Two charged anyons with statistics parameter 1/3 in a trap, between two solvable couplings

Two anyons in a plane gain the phase exp(iπα), α = 1/3, on exchange, and their wavefunction vanishes at contact. They have H = ½(p₁² + p₂² + r₁² + r₂²) + V in oscillator units, with V = 10/r at distance r. E is the lowest level with relative angular momentum 2 + α and an unexcited centre of mass.

Bounds are rounded outwards (lower ones down, upper ones up), and λ's fraction of the way between the solvable couplings is rounded down. Relative errors come from the printed numbers.

Write the state as f(r) times the free r^(7/3) exp(−r²/4). On f, H = 13/3 + K + V, and means ⟨…⟩ have the weight r^(17/3) exp(−r²/2). Here Krᵏ = k rᵏ − k(k + 14/3) rᵏ⁻². With V = λ/r and ε = E − 13/3, f = Σcₖrᵏ needs k(k + 14/3)cₖ = λcₖ₋₁ + (k − 2 − ε)cₖ₋₂, with c₀ = 1.

To end at degree 3 the series needs ε = 3, and then c₁ = (3/17)λ, c₂ = −9/40 + (9/680)λ², c₃ = −(393/15640)λ + (9/15640)λ³ and c₄ = 27/4160 − (45/40664)λ² + (27/1626560)λ⁴. The largest zero of c₄, λ² = 100/3 + √(6481/9), λ ≈ 7.75682, gives the nodeless ground state f ≈ 1 + 1.369r + 0.5713r² + 0.07366r³.

To end at degree 4 the series needs ε = 4, and then c₁ = (3/17)λ, c₂ = −3/10 + (9/680)λ², c₃ = −(141/3910)λ + (9/15640)λ³, c₄ = 9/520 − (1467/813280)λ² + (27/1626560)λ⁴ and c₅ = (32553/29481400)λ − (1161/23585120)λ³ + (81/235851200)λ⁵. The largest zero of c₅, λ² = 215/3 + √1921, λ ≈ 10.7469, gives likewise f ≈ 1 + 1.897r + 1.229r² + 0.3267r³ + 0.03040r⁴.

ε(λ) is concave, being a minimum of linear functions, and λ = 10 lies at least 0.75020 of the way from 7.75682 to 10.7469, so ε ≥ 3 + 0.75020 ≥ 3.7502. The two exact states, used as trial states, give the tangents 3 + 2.24318 × 0.34589 ≤ 3.7759 and 4 − 0.7469 × 0.32383 ≤ 3.7582, whose slopes are their means of 1/r. The chord can be rescaled. Give the first problem 0.26 of the relative kinetic energy and 0.208 of the trap, and the second the rest. They use 7.75682(0.26³ × 0.208)^¼ + 10.7469(0.74³ × 0.792)^¼ ≈ 9.9962 of λ, so ε ≥ (19/3)√(0.26 × 0.208) + (22/3)√(0.74 × 0.792) − 10/3 ≥ 3.7535.

At λ = 10 itself, take ε = 3.737, the best from a scan, and stop at degree 4, working with exact coefficients and rounding only for display:
f ≈ 1 + (30/17)r + 1.0433r² + 0.24359r³ + 0.017993r⁴
(K + V − 3.737)f ≈ 0.0004046r³ + 0.004732r⁴.
Both are positive, so Barta gives ε ≥ 3.737.
With 4.052 and degree 3:
f ≈ 1 + (30/17)r + 1.0196r² + 0.20915r³
(K + V − 4.052)f ≈ −0.0007962r² − 0.2200r³.
Their signs differ everywhere, so the mean energy is lower and ε ≤ 4.052.

⟨Krᵏ⟩ = 0 and ⟨r⟩ = μ = √2 Γ(23/6)/Γ(10/3) ≈ 2.487298 give ⟨r²⟩ = 20/3, ⟨r³⟩ = (23/3)μ, ⟨r⁴⟩ = 520/9, ⟨r⁵⟩ = (667/9)μ, ⟨r⁶⟩ = 16640/27, ⟨r⁷⟩ = (23345/27)μ and ⟨r⁸⟩ = 632320/81. So Barta's unrounded f has ⟨f²⟩ ≈ 425.07, mean 3.737 + 0.0192960 and variance 5.85×10⁻⁵. The series ends at degree 5 with one change of sign at λ ≈ 8.185, where the second level is therefore at least 5, and it rises with λ, so Temple subtracts 5.85×10⁻⁵/(5 − 3.7562960).

Against the estimate ε ≈ 3.75626420 from 14 powers:
method | ε | relative error
chord | ≥ 3.7502 | 0.16%
rescaled chord | ≥ 3.7535 | 0.074%
series of degree 4 | ≥ 3.737 | 0.51%
Temple | ≥ 3.756248 | 0.00043%
better tangent | ≤ 3.7582 | 0.052%
series of degree 3 | ≤ 4.052 | 7.9%
mean of Barta's f | ≤ 3.756296 | 0.00085%
Hence 8.089581 ≤ E ≤ 8.089630.